Ground-state phase diagram of the Ising model on the chain

The infinite chain has a site at every integer x, and R is the distance between two sites. Each site has a spin σ = ±1, and H = Σ J σᵢσⱼ, counting each pair once, with couplings labelled by symmetry class.

class | R² | example | pairs per site
1 | 1 | 0 to 1 | 1
2 | 4 | 0 to 2 | 1
4 | 16 | −3 to 1 | 1
5 | 25 | −4 to 1 | 1

Bound the ground-state energy per site, E₀, for all real J₁, J₂, J₄ and J₅.

With spatial averages C = ⟨σᵢσⱼ⟩, the energy per site is E = J₁C₁ + J₂C₂ + J₄C₄ + J₅C₅. An inequality that holds in every state of a small cluster can be averaged over all the cluster's symmetry images. That makes it a linear constraint on these moments in any configuration, periodic or not. Below, a, b, c, … are the values on a cluster's sites, in order, and brackets give the classes of their pairs.

On the straight row a at 0, b at 1, c at 2 [ab, bc in class 1; ac in 2], ⟨(a−b+c)²⟩ = 3 − 4C₁ + 2C₂ ≥ 1, as the sum is odd, so L₁ = 1 − 2C₁ + C₂ ≥ 0.
On the straight row a at −4, b at 0, c at 1 [bc in 1; ab in 4; ac in 5], (a−b+c)² ≥ 1 gives L₂ = 1 − C₁ − C₄ + C₅ ≥ 0.
On the sites of L₂, (a+b−c)² ≥ 1 gives L₃ = 1 − C₁ + C₄ − C₅ ≥ 0.
On the straight row −2, 0, 2 [ab, bc in 2; ac in 4], (a−b+c)² ≥ 1 gives L₄ = 1 − 2C₂ + C₄ ≥ 0.
On the sites of L₄, (a+b+c)² ≥ 1 gives L₅ = 1 + 2C₂ + C₄ ≥ 0.
On the sites of L₂, (b+c−a)² ≥ 1 gives L₆ = 1 + C₁ − C₄ − C₅ ≥ 0.
On the sites of L₂, (a+b+c)² ≥ 1 gives L₇ = 1 + C₁ + C₄ + C₅ ≥ 0.
On the sites of L₁, (a+b+c)² ≥ 1 gives L₈ = 1 + 2C₁ + C₂ ≥ 0.
On the straight row −3, 0, 2 [bc in 2; ab in a further class 3, with R² = 9; ac in 5], (a+b+c)² ≥ 1 gives 1 + C₂ + C₅ + C₃ ≥ 0. On the straight row a at −1, b at 0, c at 1, d at 2, e at 3 [ab, bc, cd, de in 1; ac, bd, ce in 2; ad, be in 3; ae in 4], ⟨(a−b+c−d+e)²⟩ = 5 − 8C₁ + 6C₂ + 2C₄ − 4C₃ ≥ 1, so 2 − 4C₁ + 3C₂ + C₄ − 2C₃ ≥ 0. Adding these two with weights 2 and 1 cancels C₃ and leaves L₉ = 4 − 4C₁ + 5C₂ + C₄ + 2C₅ ≥ 0.
On the straight row −3, 0, 2 [bc in 2; ab in 3; ac in 5], (b+c−a)² ≥ 1 gives 1 + C₂ − C₅ − C₃ ≥ 0. On the straight row a at −1, b at 0, c at 1, d at 2, e at 3 [ab, bc, cd, de in 1; ac, bd, ce in 2; ad, be in 3; ae in 4], ⟨(a+b+c+d+e)²⟩ = 5 + 8C₁ + 6C₂ + 2C₄ + 4C₃ ≥ 1, so 2 + 4C₁ + 3C₂ + C₄ + 2C₃ ≥ 0. Adding these two with weights 2 and 1 cancels C₃ and leaves L₁₀ = 4 + 4C₁ + 5C₂ + C₄ − 2C₅ ≥ 0.

These enclose a polytope with 9 vertices. As E is linear, its least value at a vertex bounds E₀ from below.

vertex | k with Lₖ = 0 | C₁ | C₂ | C₄ | C₅ | E
I | 1, 2, 3, 4, 6 | 1 | 1 | 1 | 1 | J₁ + J₂ + J₄ + J₅
II | 2, 4, 6, 7, 8 | −1 | 1 | 1 | −1 | J₂ + J₄ − J₁ − J₅
III | 1, 2, 5, 6, 8, 9, 10 | 0 | −1 | 1 | 0 | J₄ − J₂
IV | 1, 3, 5, 6, 10 | 1/5 | −3/5 | 1/5 | 1 | (J₁ − 3J₂ + J₄ + 5J₅)/5
V | 3, 4, 6, 8, 10 | −3/5 | 1/5 | −3/5 | 1 | (J₂ + 5J₅ − 3J₁ − 3J₄)/5
VI | 1, 3, 4, 5, 7, 9 | 1/2 | 0 | −1 | −1/2 | (J₁ − 2J₄ − J₅)/2
VII | 3, 4, 5, 7, 8, 10 | −1/2 | 0 | −1 | 1/2 | (J₅ − J₁ − 2J₄)/2
VIII | 1, 2, 4, 7, 9 | 3/5 | 1/5 | −3/5 | −1 | (3J₁ + J₂ − 3J₄ − 5J₅)/5
IX | 2, 5, 7, 8, 9 | −1/5 | −3/5 | 1/5 | −1 | (J₄ − J₁ − 3J₂ − 5J₅)/5

Periodic structures realize these:
I: σ = +1 everywhere.
II: σ = −1 only where x ≡ 0 mod 2 (2-site cell).
III: σ = −1 only where x ≡ 0, 1 mod 4 (4-site cell).
IV: σ = +1 only where x ≡ 0, 1 mod 5 (5-site cell).
V: σ = +1 only where x ≡ 0, 2 mod 5 (5-site cell).
VI: σ = −1 only where x ≡ 0, 1, 2, 3 mod 8 (8-site cell).
VII: σ = −1 only where x ≡ 0, 1, 3, 6 mod 8 (8-site cell).
VIII: σ = −1 only where x ≡ 0, 1, 2, 3, 4 mod 10 (10-site cell).
IX: σ = −1 only where x ≡ 0, 1, 3, 4, 7 mod 10 (10-site cell).

As all 9 are realized, the bound is always exact. A realized vertex is a ground state wherever no adjacent vertex (in brackets) is lower, for example:
VII: 2J₂ + 4J₄ ≥ J₁ + 3J₅ (II), J₁ + 4J₄ ≥ 2J₂ + J₅ (III), 7J₁ + 12J₄ + 5J₅ ≥ 6J₂ (IV), 2J₂ + 4J₄ + 5J₅ ≥ J₁ (V), J₁ ≥ J₅ (VI), J₁ + 4J₄ ≥ 2J₂ + 5J₅ (IX).
VIII: J₁ + 2J₂ + 4J₄ + 5J₅ ≥ 0 (I), J₂ + 2J₄ ≥ 2J₁ (II), 8J₄ + 5J₅ ≥ 3J₁ + 6J₂ (III), 5J₅ ≥ J₁ + 2J₂ + 4J₄ (VI), J₄ ≥ J₁ + J₂ (IX).
IX: 2J₂ + J₄ ≥ J₁ (II), J₁ + 4J₄ + 5J₅ ≥ 2J₂ (III), 7J₁ + 6J₂ + 5J₅ ≥ 12J₄ (VI), 2J₂ + 5J₅ ≥ J₁ + 4J₄ (VII), J₁ + J₂ ≥ J₄ (VIII).

The last table starts from the box in which each moment has its own range, and admits the Lₖ by cluster size. It counts the region's vertices and those that a structure realizes. The searches whose results were kept took 0.3 s.

inequalities | vertices | realized | relative volume
none | 16 | 2 | 9.09
up to 3 sites | 11 | 9 | 1.01
up to 5 sites | 9 | 9 | 1.00